Is there a gap in a chain of 3 species with biased exchange?

Each site of an infinite chain has the states |0⟩, |1⟩, |2⟩, and H = Σhᵢ, where hᵢ acts on 2 consecutive sites as P₁ + P₂ + 2P₃ + P₄, with orthogonal projectors on
P₁: |01⟩ − 3|10⟩
P₂: |02⟩ − 4|20⟩
P₃: |12⟩ − 2|21⟩
P₄: |22⟩
Bound Δ, the infimum of the positive spectrum over all finite defects and domain walls between zero-energy states.

All bounds are rounded outwards (lower ones down, upper ones up). The percentage after “at least” comes from the printed bounds, and is rounded down.

The moves conserve the counts N(1) and N(2). Up to period 3, the repeating patterns on which no term acts are 0 and 1.

Upper bounds. H maps a finite defect in such patterns only to other shapes and positions of it, and any positive level among these is at least Δ (z is the Bloch phase per step, tried at ±1). A search of hundreds of defects for low levels gave these examples:
- …000 2 000… only hops, in steps of 1. On it 17H = 17 − 4z − 4z⁻¹. At z = 1 this is 9/17.
- …000 1 000… only hops, in steps of 1. On it 10H = 10 − 3z − 3z⁻¹. At z = 1 this is 2/5.

On 3 sites, h₁+h₂ splits the strings on which it acts into connected classes:
001 010 100 (and 1 more with this spectrum): [[1,−3,0], [−3,10,−3], [0,−3,9]]/10, eigenvalues 0, 7/10, 13/10
002 020 200: [[1,−4,0], [−4,17,−4], [0,−4,16]]/17, eigenvalues 0, 13/17, 21/17
012 021 102 120 201 210: [[85,−136,−51,0,0,0], [−136,282,0,0,−40,0], [−51,0,163,−40,0,0], [0,0,−40,228,0,−136], [0,−40,0,0,177,−51], [0,0,0,−136,−51,425]]/170, eigenvalues 0, 0.753, 0.926, 1.25, 2.12, …
022 202 220: [[18,−4,0], [−4,17,−4], [0,−4,33]]/17, eigenvalues 13/17, 21/17, 2
112 121 211: [[2,−4,0], [−4,10,−4], [0,−4,8]]/5, eigenvalues 0, 6/5, 14/5
122 212 221: [[7,−4,0], [−4,10,−4], [0,−4,13]]/5, characteristic polynomial (x − 2)(25x² − 100x + 59), eigenvalues (10 − √41)/5, 2, (10 + √41)/5
222: 2

Lower bounds. Let εₘ be the least nonzero level of m consecutive terms with open ends. Terms more than 1 apart commute, so their products are ≥ 0, and ‖h‖ ≤ 2. Squaring the block and adding its translates, as Knabe did, then gives Δ ≥ (mεₘ − 2)/(m − 1). Gosset and Mozgunov's weights j(m + 1 − j) on the terms give (28/27)(ε₆ − 3/14) at m = 6. A semidefinite program also finds a γ for which H² − γH splits into positive m-term pieces and positive distant products, so Δ ≥ γ.
m | largest matrix | εₘ ≥ | in the class of | Knabe | Gosset–Mozgunov | unknowns in the program | γ | seconds
2 | 6 | 7/10 | 001 | none | none | 4 | 0.399999 | 0.04
3 | 12 | 0.5757 | 0001 | none | none | – | not run | 0.02
4 | 30 | 0.5145 | 00001 | 0.0193 | 0.136 | – | not run | 0.03
5 | 90 | 0.4803 | 000001 | 0.100 | 0.212 | – | not run | 0.06
6 | 210 | 0.4594 | 0000001 | 0.151 | 0.254 | – | not run | 0.2

A short certificate, checked exactly, is M = {h₁,h₂} + ΣᵢΣ_P aᵢ(P) g(P) Pᵢ ≥ 0, where h = Σg(P) P:
projector | g | a₁, a₂ | g − Σa
P₁ | 1 | 3/10, 3/10 | 2/5
P₂ | 1 | 1/3, 4/15 | 2/5
P₃ | 2 | 4/5, 4/5 | 2/5
P₄ | 1 | −1/2, 11/10 | 2/5
The anticommutators have total weight 1 at distance 1, as in H², and farther terms commute and have products ≥ 0. So the translates of M add up to at most H² − (2/5)H, and Δ ≥ 2/5. On each class of connected states on which a term acts, M is
001 010 100 (and 1 more with this spectrum): [[3,−12,9], [−12,48,−36], [9,−36,27]]/100, eigenvalues 0 (×2), 39/50
002 020 200: [[68,−332,240], [−332,1653,−1300], [240,−1300,1360]]/4335, eigenvalues 0, 0.0478, 0.663
012 021 102 120 201 210: [[2193,−3912,−1161,360,960,0], [−3912,7588,1224,0,−2440,360], [−1161,1224,1997,−1880,0,960], [360,0,−1880,6752,1224,−10776], [960,−2440,0,1224,2713,−4347], [0,360,960,−10776,−4347,22593]]/5100, eigenvalues 0, 0.0321, 0.137, 0.675, 2.08, …
022 202 220: [[10727,−2840,480], [−2840,3816,−4504], [480,−4504,14161]]/8670, eigenvalues 0.167, 1.27, 1.88
112 121 211: [[8,−24,16], [−24,72,−48], [16,−48,32]]/25, eigenvalues 0 (×2), 112/25
122 212 221: [[111,−88,32], [−88,144,−136], [32,−136,199]]/50, characteristic polynomial 2500x³ − 22700x² + 39465x − 4104, eigenvalues 0.111, 2.18, 6.79
222: 13/5

The certificate meets the last defect's level, so Δ = 2/5 exactly. The level ε₆ exceeds Δ by at least 14%.